Borromean windows of ABCD and its parts, in Morse wells

Particles move in the three-dimensional continuum at zero total momentum, with H = Σkᵢpᵢ² + gΣxᵢⱼ v(rᵢⱼ), p = −i∇ and v(r) = exp(−2r) − exp(−r). Here k = ħ²/2m is 1/3 for A, 1 for B, 1 for C and 1 for D, and x is 1 for AB, 0.85 for AC, 1 for AD, 0.75 for BC, 1.5 for BD and 1.2 for CD. For ABC, ABD, ACD, BCD and ABCD, numbered as written, bound the critical g above which H has negative spectrum. Which can be bound while none of their parts is?

Bounds are rounded outwards (lower ones down, upper ones up), which can only narrow a proved window. The table's ratios come from the printed bounds, and are also rounded outwards.

Counting nodes at zero energy shows that p² + gv first binds at g₀ ∈ [1.8283, 1.8284]. So a pair binds at g₀(kᵢ + kⱼ)/x, which is in [2.437, 2.438] for AB, [2.867, 2.869] for AC, [2.437, 2.438] for AD, [4.875, 4.876] for BC, [2.437, 2.438] for BD and [3.047, 3.048] for CD.
If the kinetic energy T is at least Σaᵢⱼpᵢⱼ², with each pᵢⱼ conjugate to rᵢⱼ, then H ≥ 0 for g ≤ g₀ min(a/x). The naive shares (kᵢ + kⱼ)/(number of bodies − 1) drop each pair's overall motion, and Hall and Post's (kᵢ + kⱼ)(mᵢ + mⱼ)/Σm do not. Better still, take a simplex with squared edges Dᵢⱼ, put (Dⱼₗ − Dᵢₗ)/2Dᵢⱼ of each spectator's pₗ into pᵢⱼ, match T whenever pᵢ = −pⱼ and the rest vanish, and tune D until a is nearly proportional to x. Shares and their equations are exact rationals, used unrounded, and decimals of a/x are rounded down. In the other direction, a trial state has negative energy above g = ⟨T⟩/⟨−Σxv⟩.

ABC. For AB, AC and BC, the naive a/x = (2/3, 0.7843, 4/3) gives 1.218, and Hall and Post's (16/15, 1.254, 16/15) gives 1.950. Edges D₁₂ = 28, D₁₃ = 35 and D₂₃ = 47 give p₁₂ = (p₁ − p₂)/2 + (3/14)p₃, p₁₃ = (p₁ − p₃)/2 + (19/70)p₂ and p₂₃ = (p₂ − p₃)/2 + (7/94)p₁. Matching needs
a₁₂ + 0.0522 a₁₃ + 0.1811 a₂₃ ≈ 1.333
(4/49) a₁₂ + a₁₃ + 0.3300 a₂₃ ≈ 1.333
(25/49) a₁₂ + 0.5951 a₁₃ + a₂₃ ≈ 2
so T ≈ 1.129 p₁₂² + 0.9597 p₁₃² + 0.8530 p₂₃². Now a/x ≥ (1.128, 1.129, 1.137), and nothing binds up to 2.062. A Gaussian with ⟨r²⟩ ≈ (16.9, 19.5, 26.6) has ⟨T⟩ ≤ 0.3338 and ⟨Σxv⟩ ≤ −0.1082, so its energy is negative from g = 3.086.

ABD. For AB, AD and BD, the naive a/x = (2/3, 2/3, 2/3) gives 1.218, and Hall and Post's (16/15, 16/15, 8/15) gives only 0.975. Edges D₁₂ = 29, D₁₃ = 29 and D₂₃ = 36 give p₁₂ = (p₁ − p₂)/2 + (7/58)p₃, p₁₃ = (p₁ − p₃)/2 + (7/58)p₂ and p₂₃ = (p₂ − p₃)/2. Matching needs
a₁₂ + (121/841) a₁₃ + (1/4) a₂₃ = 4/3
(121/841) a₁₂ + a₁₃ + (1/4) a₂₃ = 4/3
(324/841) a₁₂ + (324/841) a₁₃ + a₂₃ = 2
so T = (841/960) p₁₂² + (841/960) p₁₃² + (53/40) p₂₃². Now a/x ≥ (0.8760, 0.8760, 0.8833), and nothing binds up to 1.601. A Gaussian with ⟨r²⟩ ≈ (18.0, 18.0, 22.0) has ⟨T⟩ ≤ 0.3542 and ⟨Σxv⟩ ≤ −0.1482, so its energy is negative from g = 2.391.

ACD. For AC, AD and CD, the naive a/x = (0.7843, 2/3, 5/6) gives 1.218, and Hall and Post's (1.254, 16/15, 2/3) gives 1.218. Edges D₁₂ = 36, D₁₃ = 32 and D₂₃ = 45 give p₁₂ = (p₁ − p₂)/2 + (13/72)p₃, p₁₃ = (p₁ − p₃)/2 + (9/64)p₂ and p₂₃ = (p₂ − p₃)/2 − (2/45)p₁. Matching needs
a₁₂ + 0.1292 a₁₃ + 0.2964 a₂₃ ≈ 1.333
0.1020 a₁₂ + a₁₃ + 0.2075 a₂₃ ≈ 1.333
0.4632 a₁₂ + 0.4104 a₁₃ + a₂₃ ≈ 2
so T ≈ 0.8497 p₁₂² + 0.9983 p₁₃² + 1.197 p₂₃². Now a/x ≥ (0.9995, 0.9982, 0.9973), and nothing binds up to 1.823. A Gaussian with ⟨r²⟩ ≈ (18.8, 17.2, 23.2) has ⟨T⟩ ≤ 0.3491 and ⟨Σxv⟩ ≤ −0.1284, so its energy is negative from g = 2.719.

BCD. For BC, BD and CD, the naive a/x = (4/3, 2/3, 5/6) gives 1.218, and Hall and Post's (16/9, 8/9, 10/9) gives 1.625. Edges D₁₂ = 44, D₁₃ = 31 and D₂₃ = 40 give p₁₂ = (p₁ − p₂)/2 + (9/88)p₃, p₁₃ = (p₁ − p₃)/2 − (2/31)p₂ and p₂₃ = (p₂ − p₃)/2 − (13/80)p₁. Matching needs
a₁₂ + 0.3187 a₁₃ + 0.4389 a₂₃ ≈ 2
0.1582 a₁₂ + a₁₃ + 0.1139 a₂₃ ≈ 2
0.3627 a₁₂ + 0.1896 a₁₃ + a₂₃ ≈ 2
so T ≈ 0.8561 p₁₂² + 1.709 p₁₃² + 1.365 p₂₃². Now a/x ≥ (1.141, 1.139, 1.137), and nothing binds up to 2.078. A Gaussian with ⟨r²⟩ ≈ (23.2, 17.4, 20.9) has ⟨T⟩ ≤ 0.4515 and ⟨Σxv⟩ ≤ −0.1456, so its energy is negative from g = 3.101.

ABCD. For AB, AC, AD, BC, BD and CD, the naive a/x = (4/9, 0.5228, 4/9, 8/9, 4/9, 5/9) gives 0.812, and Hall and Post's (8/9, 1.045, 8/9, 8/9, 4/9, 5/9) gives 0.812. Edges D₁₂ = 106, D₁₃ = 130, D₁₄ = 101, D₂₃ = 170, D₂₄ = 131 and D₃₄ = 158 give p₁₂ = (p₁ − p₂)/2 + (10/53)p₃ + (15/106)p₄, p₁₃ = (p₁ − p₃)/2 + (16/65)p₂ + (57/260)p₄, p₁₄ = (p₁ − p₄)/2 + (25/202)p₂ + (14/101)p₃, p₂₃ = (p₂ − p₃)/2 + (6/85)p₁ + (27/340)p₄, p₂₄ = (p₂ − p₄)/2 − (5/262)p₁ − (6/131)p₃ and p₃₄ = (p₃ − p₄)/2 − (29/316)p₁ − (39/316)p₂. Matching needs
a₁₂ + 0.0644 a₁₃ + 0.1416 a₁₄ + 0.1844 a₂₃ + 0.2694 a₂₄ + 0.0010 a₃₄ ≈ 1.333
0.0969 a₁₂ + a₁₃ + 0.1306 a₁₄ + 0.3256 a₂₃ + 0.00071 a₂₄ + 0.3502 a₃₄ ≈ 1.333
0.1285 a₁₂ + 0.0788 a₁₃ + a₁₄ + (7.8×10⁻⁵) a₂₃ + 0.2313 a₂₄ + 0.1666 a₃₄ ≈ 1.333
0.4743 a₁₂ + 0.5567 a₁₃ + 0.00022 a₁₄ + a₂₃ + 0.2979 a₂₄ + 0.3886 a₃₄ ≈ 2
0.4115 a₁₂ + 0.00072 a₁₃ + 0.3891 a₁₄ + 0.1769 a₂₃ + a₂₄ + 0.1418 a₃₄ ≈ 2
0.0022 a₁₂ + 0.5173 a₁₃ + 0.4078 a₁₄ + 0.3357 a₂₃ + 0.2063 a₂₄ + a₃₄ ≈ 2
so T ≈ 0.7654 p₁₂² + 0.6499 p₁₃² + 0.7630 p₁₄² + 0.5731 p₂₃² + 1.156 p₂₄² + 0.9201 p₃₄². Now a/x ≥ (0.7654, 0.7645, 0.7630, 0.7641, 0.7705, 0.7667), and nothing binds up to 1.394. A Gaussian with ⟨r²⟩ ≈ (16.8, 19.5, 16.0, 25.5, 20.4, 23.6) has ⟨T⟩ ≤ 0.5507 and ⟨Σxv⟩ ≤ −0.2638, so its energy is negative from g = 2.088.

Sums of correlated Gaussians (their number and time in brackets) give upper bounds. The last column is the critical g relative to the g at which one of the cluster's pairs first binds, so it is at most 1.
cluster | critical g ≥ | ≤, small basis | ≤, large basis | ratio
ABC | 2.062 | 2.468 (8, 0.2 s) | 2.416 (32, 1.4 s) | [0.845, 0.992]
ABD | 1.601 | 1.950 (8, 0.2 s) | 1.924 (32, 1.2 s) | [0.656, 0.790]
ACD | 1.823 | 2.209 (8, 0.1 s) | 2.180 (32, 1 s) | [0.747, 0.895]
BCD | 2.078 | 2.480 (8, 0.1 s) | 2.432 (32, 1.1 s) | [0.852, 0.998]
ABCD | 1.394 | 1.803 (10, 0.4 s) | 1.771 (48, 6.3 s) | [0.571, 0.727]
ABC is bound with no bound part for 2.416 < g ≤ 2.437. ABD is bound with no bound part for 1.924 < g ≤ 2.437. ACD is bound with no bound part for 2.180 < g ≤ 2.437. BCD is bound with no bound part for 2.432 < g ≤ 2.437. ABCD has negative spectrum before any pair does, but ABD is only excluded up to 1.601, so which of them binds first is undecided.